Sums of squares for the gap of a qubit chain with a deformed cluster state

On an infinite chain with the states |0⟩, |1⟩, Ω has amplitudes ⋯A(s₁)A(s₂)⋯, where
A(0) = [[0,0], [1,1]]
A(1) = [[1,−3], [0,0]]
In H = Σhᵢ, each h projects 3 adjacent sites on the kernel of their density matrix in Ω. Bound the bulk gap Δ.

All bounds are rounded outwards (lower ones down, upper ones up). The percentage after “at least” comes from the printed bounds, and is rounded down.

The entries of A(s₁)A(s₂)A(s₃) give the 3-site states that occur in Ω:
(1,1): −3|100⟩ − 3|101⟩ − 3|110⟩ + |111⟩
(1,2): −3|100⟩ + 9|101⟩ − 3|110⟩ − 3|111⟩
(2,1): |000⟩ + |001⟩ − 3|010⟩ + |011⟩
(2,2): |000⟩ − 3|001⟩ − 3|010⟩ − 3|011⟩
They span 4 of 8 dimensions. Products of length 2 span all 2×2 matrices and 3 sites have exactly 4 zero-energy states. So on any longer stretch those differ only by their end indices, and Ω is the infinite chain's only one. The range of h, split into the parts P that it does not mix, is the orthogonal complement, spanned by these orthogonal vectors (squared norms in brackets):
P₁: φ₁ = 3|000⟩ + |010⟩ (10)
P₂: φ₂ = |001⟩ − |011⟩ (2)
P₃: φ₃ = |100⟩ − |110⟩ (2)
P₄: φ₄ = |101⟩ + 3|111⟩ (10)

The transfer map E(X) = ΣA(s)XA(s)ᵀ is [[1,−3,−3,9], [0,0,0,0], [0,0,0,0], [1,1,1,1]] on X₁₁,X₁₂,X₂₁,X₂₂. From (x + 2)x²(x − 4) = 0 its top eigenvalue is λ = 4, with left eigenvector L = diag(1, 3) and right R = diag(3, 1). The next in modulus is −2, so the correlation length is 1.44.

Upper bound. Superpose, with phases zˣ = e^(ikx), the states in which site x has B in place of A, where B(0) = e₂₁ + e₂₂, B(1) = 0 in matrix units eᵢⱼ. A term of H feels only the copies with B under it, and each φ contributes:
φ | N = ⟨φ|BAA + zABA + z²AAB⟩ | tr(N†LNR)/‖φ‖²
φ₁ | 3ze₂₁ + 3ze₂₂ | 54/5
φ₂ | ze₂₁ − 3ze₂₂ | 18
φ₃ | −3ze₁₁ − 3ze₁₂ | 18
φ₄ | −3ze₁₁ + 9ze₁₂ | 54/5
The sum 288/5, over λ³tr(LR) = 384, is the energy per site: 3/20 at k = π. Less their component 1/2 along Ω, copies 0,1,2,3 sites apart overlap by 1/4, −1/8, 1/16, −1/32, and the Fourier sum of all overlaps is the squared norm per site, 3/4. So Δ ≤ 1/5. The single mode Σₓe^(ikx)(Oₓ − ⟨O⟩)Ω with O = |0⟩⟨0| and k = π gives 1/5. Optimizing B on 1, 2, 3, 4, 5, 6 sites (4, 8, 16, 32, 64, 128 parameters, 0.07 s) gives Δ ≤ 1/5, 1/5, 1/5, 1/5, 1/5, 1/5 at k = π.

A short certificate, checked exactly, is M = (1/2){h₁,h₂} + (1/2){h₂,h₃} + {h₁,h₃} + (1/5)h₁ + (2/5)h₂ + (1/5)h₃ ≥ 0, with h² = h. The anticommutators have total weight 1 at each distance up to 2, as in H², and farther terms commute and have products ≥ 0. So the translates of M add up to at most H² − (1/5)H, and Δ ≥ 1/5.

Lower bounds. Let εₘ be the least nonzero level of m consecutive terms with open ends. Terms more than 2 apart commute, so their products are ≥ 0, and ‖h‖ ≤ 1. Squaring the block and adding its translates, as Knabe did, then gives Δ ≥ (mεₘ − 2²)/(m − 2), which no length below makes positive. More flexibly, a semidefinite program makes Σᵢⱼhᵢhⱼ/(m − |i − j|) − γΣhᵢ/m + Y⊗1 − 1⊗Y ≥ 0 on the block, where Y acts on the excited states of m − 1 terms, within each class of strings that they connect. Over all translates Y cancels and only distant products are missing, so H² ≥ γH and Δ ≥ γ.
m | largest matrix | εₘ ≥ | unknowns in Y | γ | seconds
3 | 8 | 0.4343 | 24 | 0.199999 | 0.02
4 | 16 | 0.3527 | – | not run | <0.01
5 | 32 | 0.3071 | – | not run | <0.01
6 | 64 | 0.2792 | – | not run | 0.01
7 | 128 | 0.2608 | – | not run | 0.03
8 | 256 | 0.2482 | – | not run | 0.1

What mattered at m = 3. Each version of that inequality is limited by a worst block state (uncertified), whose products at distance 0, 1, … add up to about the best γ, in units of its energy. With Y = 0 it has 25, 50, 25% of its energy on successive terms (averaged over degenerate states), whereas Y forces equal shares.
version | % of its energy in the leading parts of h | products by distance | γ
Y = 0 | P₂: 31, P₃: 31, P₁: 19, P₄: 19 | 1.000, −0.849, ≈0 | 0.151
full | P₂: 31, P₃: 31, P₁: 19, P₄: 19 | 1.000, −0.800, ≈0 | 0.199999
The best trial state puts 19, 31, 31, 19% of its energy in P₁, P₂, P₃, P₄.

So Δ = 1/5 exactly. The level ε₈ exceeds Δ by at least 24%. A ring of 14 sites has gap 0.200 (uncertified).